Ising model on the stacked kagome lattice, with J₁, J₁′, J₂, J₃ and J₄″

The infinite stacked kagome lattice consists of the integer points (x, y, z) with x and y not both even, with metric R² = x² + xy + y² + z². Each site has a spin σ = ±1, and H = Σ J σᵢσⱼ, counting each pair once, with couplings labelled by symmetry class.

class | R² | example | pairs per site
1 | 1 | (1,0,0) to (0,1,0), Δz = 0 | 2
1′ | 1 | (1,0,0) to (1,0,1), Δz = ±1 | 1
2 | 2 | (0,1,0) to (1,0,1) | 4
3 | 3 | (−1,0,0) to (0,1,0) | 2
4″ | 4 | (1,0,0) to (1,0,2), Δz = ±2 | 1

Bound the ground-state energy per site, E₀, for (J₁, J₁′, J₂, J₃, J₄″) = (5, 1, 3, −1, −1), (3, −1, −1, −2, −1), (3, 3, 1, −1, 1) and (3, 1, −1, −1, 3).

With spatial averages C = ⟨σᵢσⱼ⟩, the energy per site is E = 2J₁C₁ + J₁′C₁′ + 4J₂C₂ + 2J₃C₃ + J₄″C₄″. An inequality that holds in every state of a small cluster can be averaged over all the cluster's symmetry images. That makes it a linear constraint on these moments in any configuration, periodic or not. Below, a, b, c, … are the values on a cluster's sites, in order, and brackets give the classes of their pairs. Each step adds a constraint that the last optimum violates, and minimizes E again. The steps were picked from a wider search, with the final certificate known.

For (5, 1, 3, −1, −1), E = 10C₁ + C₁′ + 12C₂ − 2C₃ − C₄″. Term by term, E ≥ −26 at the moments (C₁, C₁′, C₂, C₃, C₄″) = (−1, −1, −1, 1, 1).
On the triangle a (1,0,0), b (0,1,0), c (1,1,1) [ab in class 1; ac, bc in 2], ⟨(a+b+c)²⟩ = 3 + 2C₁ + 4C₂ ≥ 1, as the sum is odd, so L₁ = 1 + C₁ + 2C₂ ≥ 0. It was −2 at the last optimum; now linear programming gives E ≥ −14 at (−1, −1, 0, 1, 1).
On the equilateral triangle a (1,0,0), b (0,1,0), c (1,1,0) [all pairs in class 1], (a+b+c)² ≥ 1 gives L₂ = 1 + 3C₁ ≥ 0. It was −2; now E ≥ −34/3 at (−1/3, −1, −1/3, 1, 1).
On (1,0,0), (0,1,0), (1,0,1) [ab in 1; ac in 1′; bc in 2], (a+b+c)² ≥ 1 gives L₃ = 1 + C₁ + C₁′ + C₂ ≥ 0. It was −2/3; now E ≥ −32/3 at (−1/3, −1/3, −1/3, 1, 1).
On a (1,0,0), b (0,1,0), c (1,1,0), d (1,0,1), e (0,1,1) [ab, ac, bc, de in 1; ad, be in 1′; ae, bd, cd, ce in 2], ⟨(a+b+c+d+e)²⟩ = 5 + 8C₁ + 4C₁′ + 8C₂ ≥ 1, so L₄ = 1 + 2C₁ + C₁′ + 2C₂ ≥ 0. It was −2/3; now E ≥ −10 at (−1/3, 1/3, −1/3, 1, 1).
The certificate is E + 10 = 5L₁ + L₂ + L₄ + 2(1 − C₃) + (1 − C₄″), in which no term is negative. From above, a search of periodic cells suggests σ = −1 only where 2x − 2y + 3z ≡ 0, 1, 3 mod 6 (18-site cell). Per cell 24 of 36, 6 of 18, 48 of 72, 0 of 36 and 0 of 18 pairs are antiparallel, which matches the optimum, so E₀ = −10.
Relative to the ordering energy (a uniformly random configuration’s energy minus this one’s), 10, the gap went 160%, 40%, 13%, 6.7%, 0, and dropping one constraint reopens it to 40% (L₁), 20% (L₂) or 6.7% (L₄). For general couplings the multipliers are 2J₂ − J₁′ on L₁, (2J₁ − J₁′ − 2J₂)/3 on L₂, J₁′ on L₄, −2J₃ on (1 − C₃) and −J₄″ on (1 − C₄″). Varying J₄″ alone, the proof holds for J₄″ ≤ 0. Above 0 the structure is beaten by σ = −1 only where 2x − 2y + z ≡ 0, 1, 2 mod 6 (18-site cell), with moments (−1/3, 1/3, −1/3, 1, −1/3).

For (3, −1, −1, −2, −1), E = 6C₁ − C₁′ − 4C₂ − 4C₃ − C₄″. With L₁ to L₄, E ≥ −12 at (−1/3, 1, 1, 1, 1).
On the sites of L₁, (a+b−c)² ≥ 1 gives L₅ = 1 + C₁ − 2C₂ ≥ 0. It was −4/3; now E ≥ −28/3 at (−1/3, 1, 1/3, 1, 1).
On the sites of L₃, (a+b−c)² ≥ 1 gives L₆ = 1 + C₁ − C₁′ − C₂ ≥ 0. It was −2/3; now E ≥ −26/3 at (−1/3, 1/3, 1/3, 1, 1).
On the sites of L₄, ⟨(a+b+c−d−e)²⟩ = 5 + 8C₁ − 4C₁′ − 8C₂ ≥ 1, so L₇ = 1 + 2C₁ − C₁′ − 2C₂ ≥ 0. It was −2/3; now E ≥ −8 at (−1/3, −1/3, 1/3, 1, 1).
The certificate is E + 8 = L₂ + L₅ + L₇ + 4(1 − C₃) + (1 − C₄″). Take σ = +1 only where 2x − 2y + 3z ≡ 0, 1 mod 6 (18-site cell). Per cell 24 of 36, 12 of 18, 24 of 72, 0 of 36 and 0 of 18 pairs are antiparallel, which matches the optimum, so E₀ = −8.
Relative to the ordering energy, 8, the gap went 50%, 17%, 8.3%, 0, and dropping one constraint reopens it to 6.3% (L₂), 8.3% (L₅) or 8.3% (L₇). The simpler choice of σ = −1 only where x − y + z ≡ 0 mod 3 (9-site cell) has moments (−1/3, −1/3, 1/3, 1, −1/3), so the certificate's nonzero term is 1 − C₄″ = 4/3, and it lies 4/3 above the lower bound.

For (3, 3, 1, −1, 1), E = 6C₁ + 3C₁′ + 4C₂ − 2C₃ + C₄″. With L₁ to L₇, E ≥ −20/3 at (−1/3, −1, 1/3, 1, −1).
On (1,0,0), (1,0,1), (1,0,2) [ab, bc in 1′; ac in 4″], (a+b+c)² ≥ 1 gives L₈ = 1 + 2C₁′ + C₄″ ≥ 0. It was −2; now E ≥ −17/3 at (−1/3, 0, −1/6, 1, −1).
On a (1,0,−1), b (1,0,0), c (0,1,0), d (1,1,0), e (1,0,1) [bc, bd, cd in 1; ab, be in 1′; ac, ad, ce, de in 2; ae in 4″], ⟨(a+b+c+d+e)²⟩ = 5 + 6C₁ + 4C₁′ + 8C₂ + 2C₄″ ≥ 1, so L₉ = 2 + 3C₁ + 2C₁′ + 4C₂ + C₄″ ≥ 0. It was −2/3; now E ≥ −16/3 at (−1/3, −1/3, 0, 1, −1/3).
The certificate is E + 16/3 = (5/6)L₂ + L₄ + (1/2)L₈ + (1/2)L₉ + 2(1 − C₃). Take σ = −1 only where 2x − 2y + z ≡ 0, 1, 3 mod 6 (18-site cell). Per cell 24 of 36, 12 of 18, 36 of 72, 0 of 36 and 12 of 18 pairs are antiparallel, which matches the optimum, so E₀ = −16/3.
Relative to the ordering energy, 16/3, the gap went 25%, 6.3%, 0, and dropping one constraint reopens it to 7.8% (L₂), 6.3% (L₄), 13% (L₈) or 6.3% (L₉). For general couplings the multipliers are (4J₁ − J₁′ − 6J₂ + 2J₄″)/6 on L₂, J₁′ − 2J₄″ on L₄, (J₁′ − 2J₂)/2 on L₈, (2J₂ + 2J₄″ − J₁′)/2 on L₉ and −2J₃ on (1 − C₃). Varying J₁′ alone, the proof holds for 2 ≤ J₁′ ≤ 4. Below 2 the structure is beaten by σ = −1 only where 2x − 2y + z ≡ 0, 1, 2 mod 6 (18-site cell), with moments (−1/3, 1/3, −1/3, 1, −1/3). Above 4 it is beaten by σ = −1 only where 2x − 2y + 3z ≡ 0, 1, 2 mod 6 (18-site cell), with moments (−1/3, −1, 1/3, 1, 1).

For (3, 1, −1, −1, 3), E = 6C₁ + C₁′ − 4C₂ − 2C₃ + 3C₄″. With L₁ to L₉, E ≥ −23/3 at (−1/3, 0, 1/6, 1, −1).
On (1,0,0), (0,1,1), (1,0,2) [ab, bc in 2; ac in 4″], (a−b+c)² ≥ 1 gives L₁₀ = 1 − 2C₂ + C₄″ ≥ 0. It was −1/3; now E ≥ −7 at (−1/3, 0, 0, 1, −1).
The certificate is E + 7 = 2L₂ + (1/2)L₈ + 2L₁₀ + 2(1 − C₃) + (1/2)(1 + C₄″). Take σ = −1 only where 4x − 4y + 3z ≡ 0, 1, 3, 5, 8, 10 mod 12 (36-site cell). Per cell 48 of 72, 18 of 36, 72 of 144, 0 of 72 and 36 of 36 pairs are antiparallel, which matches the optimum, so E₀ = −7.
Relative to the ordering energy, 7, the gap went 9.5%, 0, and dropping one constraint reopens it to 9.1% (L₂), 4.8% (L₈) or 9.5% (L₁₀). As C₂ = −(1/2)L₁₀ + (1/2)(1 + C₄″), any configuration within ε of E₀ has −(1/4)ε ≤ C₂ ≤ ε.

The searches whose results were kept took 0.6 s.